A sum of squares for the cluster model in a field on a square with a triangular roof

Each site has a spin ½ with Pauli matrices X, Y, Z, and a string is a product of these. Enclose the lowest eigenvalue E₀ of
  (a) H = −X₁Z₂Z₄Z₅ − Z₁X₂Z₃Z₅ − 3Z₂X₃Z₄ − 3Z₁Z₃X₄ − 3Z₁Z₂X₅ − 2Y₁ − 2Y₂ − 2Y₃ − 2Y₄ − 3Y₅
  (b) H = −2X₁Z₂Z₄Z₅ − 2Z₁X₂Z₃Z₅ − Z₂X₃Z₄ − Z₁Z₃X₄ − 2Z₁Z₂X₅ − Y₁ − Y₂ − Y₃ − Y₄ − Y₅

Bounds are rounded outwards (lower ones down, upper ones up). Unless stated otherwise, percentages come from the rounded numbers as printed.

(a) Giving each term its own lowest eigenvalue, E₀ ≥ −22. The aim is to write the energy as a constant plus squares A†A, whose means cannot be negative. H is unchanged by the site permutation (1 2)(3 4). Average the ground state over the group that this generates, and write ≃ between operators that then have equal means. Then H ≃ −2Z₁X₂Z₃Z₅ − 6Z₁Z₃X₄ − 3Z₁Z₂X₅ − 4Y₁ − 4Y₃ − 3Y₅. In A†A, two strings with real coefficients leave a cross term only if they commute, and a relative factor i reverses that. Take
  A₁ = 9 − 5X₁Z₂Z₄Z₅ − 12Y₅ − 9iZ₁Z₂Z₅ + 6X₁Z₂Z₅
    A₁†A₁ = 367 − 90X₁Z₂Z₄Z₅ − 216Y₅ + 108X₁Z₂Z₅ + 90Y₁Z₄ − 60Z₄ − 216Z₁Z₂X₅ − 108Y₁ ≃ 367 − 90Z₁X₂Z₃Z₅ − 216Y₅ + 108Z₁X₂Z₅ + 90Y₁Z₄ − 60Z₃ − 216Z₁Z₂X₅ − 108Y₁
  A₂ = 6 − 5Z₁Z₃X₄ − 5Y₁ + 3Z₄ − iX₃ + 2iX₄ + 2iZ₂Z₃Z₄ − 3X₁Z₂Z₅
    A₂†A₂ = 113 − 60Z₁Z₃X₄ − 60Y₁ + 36Z₄ − 36X₁Z₂Z₅ − 10Z₁Y₃X₄ − 20Z₁Z₂Y₄ − 30Y₁Z₄ − 12Y₄ − 18X₁Z₂Z₄Z₅ − 4X₃X₄ ≃ 113 − 60Z₁Z₃X₄ − 60Y₁ + 36Z₃ − 36Z₁X₂Z₅ − 10Z₁Y₃X₄ − 20Z₁Z₂Y₃ − 30Y₁Z₄ − 12Y₃ − 18Z₁X₂Z₃Z₅ − 4X₃X₄
  A₃ = 5 − 3Z₁Z₃X₄ − 5Y₃ + iX₃ − 2iZ₂Z₃Z₄
    A₃†A₃ = 64 − 30Z₁Z₃X₄ − 50Y₃ + 6Z₁Y₃X₄ + 12Z₁Z₂Y₄ − 10Z₃ − 20Z₂X₃Z₄ ≃ 64 − 50Z₁Z₃X₄ − 50Y₃ + 6Z₁Y₃X₄ + 12Z₁Z₂Y₃ − 10Z₃
Let W = A₁†A₁ + 3A₂†A₂ + 5A₃†A₃, and compare it with the energy term by term:
operator | coefficient in W | in 72H
Z₁X₂Z₃Z₅ | −90 + 3·(−18) = −144 | −144
Z₁Z₃X₄ | 3·(−60) + 5·(−50) = −430 | −432
Z₁Z₂X₅ | −216 | −216
Y₁ | −108 + 3·(−60) = −288 | −288
Y₃ | 3·(−12) + 5·(−50) = −286 | −288
Y₅ | −216 | −216
Z₁X₂Z₅ | 108 + 3·(−36) = 0 | 0
Y₁Z₄ | 90 + 3·(−30) = 0 | 0
Z₃ | −60 + 3·36 + 5·(−10) = −2 | 0
Z₁Y₃X₄ | 3·(−10) + 5·6 = 0 | 0
Z₁Z₂Y₃ | 3·(−20) + 5·12 = 0 | 0
X₃X₄ | 3·(−4) = −12 | 0
1 | 367 + 3·113 + 5·64 = 1026 | 0
So 72H ≃ W − 1026 − 2Z₁Z₃X₄ − 2Y₃ + 2Z₃ + 12X₃X₄. As ⟨W⟩ ≥ 0 and no string's mean exceeds 1 in size, E₀ ≥ (−1026 − 2 − 2 − 2 − 12)/72 = −29/2 = −14.5.

For an upper bound, start from the state with Y₁ = Y₂ = Y₃ = Y₄ = Y₅ = 1. With c = cos θ and s = sin θ, U = exp(iθG/2) has U†PU = cP + i·sPG if P anticommutes with G. Apply U in turn for
  G = Z₁Z₃Z₄, c₁ = 15/17, s₁ = 8/17
  G = X₂X₃Z₄, c₂ = 15/17, s₂ = −8/17
  G = Z₁Z₂Z₅, c₃ = 12/13, s₃ = 5/13
Only products of the fixed strings have nonzero means in the starting state, so ⟨X₁Z₂Z₄Z₅⟩ = ⟨Z₁X₂Z₃Z₅⟩ = 0, ⟨Z₂X₃Z₄⟩ = −s₂ = 8/17, ⟨Z₁Z₃X₄⟩ = s₁ = 8/17, ⟨Z₁Z₂X₅⟩ = s₃ = 5/13, ⟨Y₁⟩ = c₁c₃ = 180/221, ⟨Y₂⟩ = c₂c₃ = 180/221, ⟨Y₃⟩ = ⟨Y₄⟩ = c₁c₂ = 225/289, ⟨Y₅⟩ = c₃ = 12/13. This gives ⟨H⟩ = −3·(8/17) − 3·(8/17) − 3·(5/13) − 2·(180/221) − 2·(180/221) − 2·(225/289) − 2·(225/289) − 3·(12/13) ≤ −13.1187.

Hence −14.5 ≤ E₀ ≤ −13.1187, a gap of 11% of the trial energy's depth below the spectrum's mean (at 0). Numerically (uncertified) E₀ ≈ −13.6529, so the lower bound has 61% of the slack. Of the unrounded lower bound's slack in the ground state, in shares rounded to add up, the squares in turn hold 32%, 29%, 13%, and the leftover terms 26%.

(b) Term by term, E₀ ≥ −13. Average as before. Then H ≃ −4Z₁X₂Z₃Z₅ − 2Z₁Z₃X₄ − 2Z₁Z₂X₅ − 2Y₁ − 2Y₃ − Y₅. Take
  A₁ = 4 − Z₂X₃Z₄ − 5Y₃ − Z₃ − 4iZ₂Z₃Z₄
    A₁†A₁ = 59 − 48Z₂X₃Z₄ − 32Y₃ − 8Z₃ ≃ 59 − 48Z₁Z₃X₄ − 32Y₃ − 8Z₃
  A₂ = 6 − 4Z₁X₂Z₃Z₅ − 2Z₁Z₂X₅ − 2Y₁ − Y₅
    A₂² = 61 − 48Z₁X₂Z₃Z₅ − 24Z₁Z₂X₅ − 24Y₁ − 12Y₅ + 16Y₂Z₃Y₅ + 4Y₁Y₅ ≃ 61 − 48Z₁X₂Z₃Z₅ − 24Z₁Z₂X₅ − 24Y₁ − 12Y₅ + 16Y₁Z₄Y₅ + 4Y₁Y₅
  A₃ = 4Z₁X₂Z₃Z₅ − 4Z₁Z₂X₅ + 2iZ₁X₂X₃Z₅ + Z₁X₂Z₅
    A₃†A₃ = 37 − 32Y₂Z₃Y₅ − 16Y₃ + 8Z₃ − 8Y₂Y₅ ≃ 37 − 32Y₁Z₄Y₅ − 16Y₃ + 8Z₃ − 8Y₁Y₅
Let W = A₁†A₁ + 2A₂² + A₃†A₃:
operator | in W | in 24H
Z₁X₂Z₃Z₅ | 2·(−48) = −96 | −96
Z₁Z₃X₄ | −48 | −48
Z₁Z₂X₅ | 2·(−24) = −48 | −48
Y₁ | 2·(−24) = −48 | −48
Y₃ | −32 − 16 = −48 | −48
Y₅ | 2·(−12) = −24 | −24
Z₃ | −8 + 8 = 0 | 0
Y₁Z₄Y₅ | 2·16 − 32 = 0 | 0
Y₁Y₅ | 2·4 − 8 = 0 | 0
1 | 59 + 2·61 + 37 = 218 | 0
So 24H ≃ W − 218. As ⟨W⟩ ≥ 0, E₀ ≥ −109/12 ≥ −9.0834.

For an upper bound, start from the state with Z₁Z₃X₄ = Z₂X₃Z₄ = Z₁Z₂X₅ = Z₁X₂Z₃Z₅ = X₁Z₂Z₄Z₅ = 1. Apply U in turn for
  G = Z₂Z₃Z₄, c₁ = 24/25, s₁ = −7/25
  G = X₁Z₂X₄Z₅, c₂ = 24/25, s₂ = 7/25
  G = Z₁Z₂Z₅, c₃ = 40/41, s₃ = −9/41
Then ⟨X₁Z₂Z₄Z₅⟩ = c₂c₃ = 192/205, ⟨Z₁X₂Z₃Z₅⟩ = c₁c₃ = 192/205, ⟨Z₂X₃Z₄⟩ = ⟨Z₁Z₃X₄⟩ = c₁c₂ = 576/625, ⟨Z₁Z₂X₅⟩ = c₃ = 40/41, ⟨Y₁⟩ = ⟨Y₂⟩ = 0, ⟨Y₃⟩ = −s₁ = 7/25, ⟨Y₄⟩ = s₂ = 7/25, ⟨Y₅⟩ = −s₃ = 9/41. This gives ⟨H⟩ = −2·(192/205) − 2·(192/205) − 576/625 − 576/625 − 2·(40/41) − 7/25 − 7/25 − 9/41 ≤ −8.3202.

Hence −9.0834 ≤ E₀ ≤ −8.3202, a gap of 9.2% of the trial energy's depth below the spectrum's mean (at 0). Numerically E₀ ≈ −8.5275, so the lower bound has 73% of the slack. The squares hold 42%, 45%, 13%.